Is Seidl's plan optimal for three particles with a Lorentzian repulsion?

On a continuous line, the unit cells from x = 0 to 11 have constant densities ρ = A 0.05, B 0.1, C 0.25, D 0.35, E 0.5, F 0.55, G 0.5, H 0.35, J 0.2, K 0.1, L 0.05. Pairs at distance d repel with w = 12.25/(d² + 12.25). V is the least mean repulsion of any plan, a joint distribution of the 3 positions with density ρ.

Bounds on V are rounded outwards (lower ones down, upper ones up), and percentages come from the printed numbers. Numbers after “at least” are rounded down, and those after “within” up, as is the constant κ.

With ∫xρ = 16.35 and ∫x²ρ = 102.900, the mean d² of a pair is at most (102.900 − 267.323/3) ≈ 13.79, which would need a fixed centre of mass. As w is falling and convex in d², V ≥ 1.411.

The running totals of ρ are 0.05, 0.15, 0.4, 0.75, 1.25, 1.8, 2.3, 2.65, 2.85, 2.95, 3. Seidl's plan puts particles where they reach t, t + 1 and t + 2, for t uniform in (0, 1), moving linearly through
t | positions | repulsion, at the unrounded positions
0 | 0, 4.5, 6.4 | 1.380
0.05 | 1, 4.6, 6.5 | 1.547
0.15 | 2, 4.8, 6.7 | 1.739
0.25 | 2.4, 5, 6.9 | 1.794
0.3 | 2.6, 5.09, 7 | 1.822
0.4 | 3, 5.27, 7.29 | 1.855
0.65 | 3.71, 5.73, 8 | 1.855
0.75 | 4, 5.91, 8.5 | 1.794
0.8 | 4.1, 6, 8.75 | 1.752
0.85 | 4.2, 6.1, 9 | 1.712
0.95 | 4.4, 6.3, 10 | 1.526
1 | 4.5, 6.4, 11 | 1.364
Integrating over t gives V ≤ 1.742631. The plan would be optimal if w were convex in d, but w is concave below d ≈ 2.02. The tangent at d = 3.5 stays under w down to 0, and using it on that stretch makes w convex and gives V ≥ 1.685231. The two differ because neighbours come within 1.90.

A plan on cell centres becomes a continuous one, with the same distances, when all particles slide together across their cells. This one gives V ≤ 1.762:
probability | cells | d | repulsion, rounded
0.05 | AEG | 4, 6, 2 | 0.4336 + 0.2539 + 0.7538 = 1.4413
0.1 | BFG | 4, 5, 1 | 0.4336 + 0.3289 + 0.9245 = 1.6870
0.1 | CFH | 3, 5, 2 | 0.5765 + 0.3289 + 0.7538 = 1.6592
0.15 | CGG | 4, 4, 0 | 0.4336 + 0.4336 + 1.0000 = 1.8672
0.25 | DFH | 2, 4, 2 | 0.7538 + 0.4336 + 0.7538 = 1.9412
0.1 | DFK | 2, 6, 4 | 0.7538 + 0.2539 + 0.4336 = 1.4413
0.2 | EEJ | 0, 4, 4 | 1.0000 + 0.4336 + 0.4336 = 1.8672
0.05 | EGL | 2, 6, 4 | 0.7538 + 0.2539 + 0.4336 = 1.4413

For a lower bound, take any plan and round each coordinate up or down at random, independently and without bias, to a mesh of spacing h. That adds a variance of h²/6 on average, so if w″ ≤ κ the repulsion rises by at most κh²/6 for each pair, or κh²/2 in all. Here w″ peaks at d² = 12.25, and κ = 0.0409 suffices. Whatever the plan, each cell's weight goes equally to its ends, giving node occupations m. So for any potential u on the nodes, the rounded plan costs at least the mesh bound, Σmu + min(repulsion − Σu), minimized over all their configurations. For h = 1, with an optimal u rounded:
x = 0, 1, 2, 3, 4, 5, 6, 7, 8, 9, 10, 11: m = 0.025, 0.075, 0.175, 0.3, 0.425, 0.525, 0.525, 0.425, 0.275, 0.15, 0.075, 0.025; u = 0.142, 0.301, 0.519, 0.801, 1.076, 1.149, 1.142, 0.927, 0.645, 0.376, 0.159, 0
Rounded down, Σmu is 2.657 and the minimum is −0.9359, with particles at 2, 5 and 7.

Finer meshes, with upper bounds from sliding plans across cells of side h (the best of which stands for V in gap/V), give
h | nodes | mesh bound | κh²/2, rounded up | V ≥ | V ≤ | gap/V | time
1 | 12 | 1.721 | 0.021 | 1.700 | 1.762 | 3.6% | 0.01 s
1/2 | 23 | 1.7345 | 0.0052 | 1.7293 | 1.7427 | 0.77% | 0.01 s
1/4 | 45 | 1.7363 | 0.0013 | 1.7350 | 1.7386 | 0.21% | 0.02 s
1/8 | 89 | 1.73697 | 0.00032 | 1.73665 | 1.73749 | 0.048% | 0.08 s
1/16 | 177 | 1.737102 | 0.000080 | 1.737022 | 1.737227 | 0.012% | 0.7 s
1/32 | 353 | 1.737127 | 0.000020 | 1.737107 | 1.737162 | 0.0032% | 6 s

In the finest mesh plan, particles can coincide, and the centre of mass has variance 0.59, against 0.77 in Seidl's. A particle's mean distance to its nearest neighbour, by its cell, is (uncertified)
cell | A | B | C | D | E | F | G | H | J | K | L
Seidl's plan | 4.05 | 3.20 | 2.54 | 2.09 | 1.90 | 2.00 | 1.90 | 2.09 | 2.59 | 3.30 | 4.15
mesh plan | 4.25 | 3.40 | 2.99 | 2.17 | 1.22 | 2.00 | 1.21 | 2.30 | 2.94 | 3.50 | 4.35

The best of these bounds are 1.737107 ≤ V ≤ 1.737162, so Seidl's plan is too high by at least 0.31%. Changing the range in w = s/(d² + s), and taking the better of the mesh h = 1/16 and the bounds from Seidl's plan:
s | V ≥ | V ≤ | Seidl's plan | which is
1 | 0.3775 | 0.3776 | 0.3776 | optimal, as the tangent at d = 1 leaves w unchanged at all its distances
4 | 1.02507 | 1.02528 | 1.02528 | within 0.021%, but not proved optimal
30.25 | 2.2280 | 2.2282 | 2.2630 | too high by at least 1.5%
110.25 | 2.7025 | 2.7026 | 2.7309 | too high by at least 1.0%